Bounds on the spin states of a linear bridge between formally t₂g¹ and t₂g³ ions

The cluster has eight orbitals and eight electrons, with model parameters in eV:
- ion A: orbitals xz, yz and xy at ε = −2, with xy raised by 0.5; U = 8, J = 1
- ligand L: orbitals x and y at ε = −6; U = 4, J = 1.2
- ion B: orbitals xz, yz and xy at ε = −17.5, with xz and yz raised by 0.5; U = 8, J = 1
Each atom has Σ εᵢnᵢ + U Σ nᵢ↑nᵢ↓, plus Kanamori's (U − 5J/2)nᵢnⱼ − 2J Sᵢ·Sⱼ + J(c†ᵢ↑c†ᵢ↓cⱼ↓cⱼ↑ + h.c.) for each pair of its orbitals. The hopping −t Σσ (c†ᵢσ cⱼσ + h.c.) has t = 0.6 for A(xz)–L(x), A(yz)–L(y), B(xz)–L(x) and B(yz)–L(y).

E(S) is this finite model's lowest energy with total spin S, measured from −50.5 eV, the rounded minimum without hopping. Which spin is lowest, and how much of the Hilbert space does a proof need?

Bounds are rounded outwards (lower ones down, upper ones up, after a tiny safety margin that can shift even round values). Unless stated otherwise, differences and percentages come from the printed numbers.

Write n(s) for an atom with n electrons and spin s. The atomic multiplets used below are
- A: 0(0) at 0; 1(1/2) at −2; 2(1) at 1; 2(0) at 3, 3.586 and 6.414
- L: 2(1) at −11.6; 2(0) at −9.2 and −6.8; 3(1/2) at −12; 4(0) at −12
- B: 3(3/2) at −36.5; 3(1/2) at −33.5 and −31.5; 4(1) at −33.5

Sort the states of spin S into classes by the multiplet on each atom. If a state's parts have lengths xₖ, then ⟨H⟩ ≥ Σ fₖxₖ² − 2Σ τₖₗxₖxₗ, where fₖ is class k's atomic energy and τₖₗ, for l < k, is the norm of the hopping between two classes. So this comparison matrix's lowest eigenvalue bounds E(S) from below. H also conserves the parity of the electron count in each of {A(xz), L(x), B(xz)}, {A(yz), L(y), B(yz)}, A(xy) and B(xy), so each parity sector can have its own matrix, and E(S) is at least the least of their bounds. Numerically a lowest state lies in (even, odd, even, odd) for S = 1 and 2. There the matrix has 128 classes for S = 1 and 50 classes for S = 2, of which the table lists the main ones.

class | A L B | f | τ to earlier rows, S = 1 | τ to earlier rows, S = 2 | x² at the bound, S = 1 | true weight
1 | 1(1/2) 4(0) 3(3/2) | 0 | – | – | 0.797 | 0.875
2 | 1(1/2) 3(1/2) 4(1) | 3 | 0.849 to 1 | 0.849 to 1 | 0.110 | 0.062
3 | 1(1/2) 4(0) 3(1/2) | 3 | 0.735 to 2 | no such state | 0.007 | <10⁻⁵
4 | 2(1) 3(1/2) 3(3/2) | 3 | 0.735 to 1 | 0.735 to 1 | 0.047 | 0.044
5 | 0(0) 4(0) 4(1) | 5 | 1.20 to 2 | no such state | 0.005 | 0.0007
6 | 1(1/2) 4(0) 3(1/2) | 5 | 0.735 to 2 | no such state | 0.002 | <10⁻⁵
7 | 2(0) 3(1/2) 3(3/2) | 5 | 0.600 to 1 | 0.600 to 1 | 0.012 | 0.012
8 | 2(0) 3(1/2) 3(3/2) | 5.586 | 0.300 to 1 | 0.300 to 1 | 0.003 | 0.003
9 | 2(1) 2(1) 4(1) | 6.4 | 1.04 to 2, 0.600 to 4 | 0.849 to 2, 0.600 to 4 | 0.005 | 0.001
10 | 2(0) 2(1) 4(1) | 8.4 | 0.600 to 2, 0.346 to 7 | 0.600 to 2, 0.600 to 7 | 0.0008 | 0.0001
11 | 2(0) 3(1/2) 3(3/2) | 8.414 | 0.300 to 1 | 0.300 to 1 | 0.001 | 0.001
12 | 2(1) 2(0) 4(1) | 8.8 | 0.600 to 2, 0.693 to 4 | 0.600 to 2, 0.693 to 4 | 0.002 | 0.0002
13 | 2(0) 2(0) 4(1) | 10.8 | 0.849 to 2, 0.693 to 7 | no such state | 0.001 | 0.0003
14 | 2(1) 2(0) 4(1) | 11.2 | 0.600 to 2, 0.490 to 4 | 0.600 to 2, 0.490 to 4 | 0.0008 | 0.00006
the rest | … | … | … | … | 0.006 | 0.001

With their entries unrounded, the whole matrices' lowest eigenvalues are at least −0.5957 and −0.5117. Next, keep all states below a cut in f. Alone they give an upper bound. Keeping their coupling to the rest, whose own block is replaced by floors from its comparison matrix, gives a lower bound. For S = 1 the cuts keep 3, 15, 129, 351 and 661 of 2352 states. The last row is a verified diagonalization, and the others took 54 s in all.

method | E(1) | E(2)
classes by charge alone | ≥ −0.9380 | ≥ −0.7299
classes by multiplet | ≥ −0.5957 | ≥ −0.5117
classes by multiplet and parity | ≥ −0.5957 | ≥ −0.5117
cut at 1 eV | [−0.596, 0.001] | [−0.512, 0.001]
cut at 3 eV | [−0.596, 0.001] | [−0.512, 0.001]
cut at 6 eV | [−0.5261, −0.4491] | [−0.5095, −0.4465]
cut at 10 eV | [−0.4924, −0.4692] | [−0.4851, −0.4695]
cut at 16 eV | [−0.4866, −0.4824] | [−0.4815, −0.4777]
all states | [−0.48604, −0.48603] | [−0.48097, −0.48096]

For S = 1 the multiplet bound in the sector shown misses the last row's upper end by 0.10967 eV, or 23% of |E(1)|, which measures the gain from hopping. Making the true state's couplings between classes all negative accounts for 1% of the unrounded slack; that part is interference around loops of classes. The ground state is a triplet, as the same diagonalization puts the spins not shown at or above 1.659 eV, and the quintet is 5.06 to 5.08 meV higher. Given its upper bound, the rows down to the cut at 10 eV already exclude the other spin shown.

With every hopping scaled, the bound by multiplet and parity and a Lanczos vector give these brackets.

factor | E(1) | E(2) | width/|E(1)|
0.25 | [−0.03271, −0.03227] | [−0.03240, −0.03224] | 1.4%
0.5 | [−0.1343, −0.1273] | [−0.1293, −0.1269] | 5.5%
1.5 | [−1.533, −1.031] | [−1.131, −1.006] | 49%
2 | [−2.945, −1.726] | [−1.960, −1.656] | 71%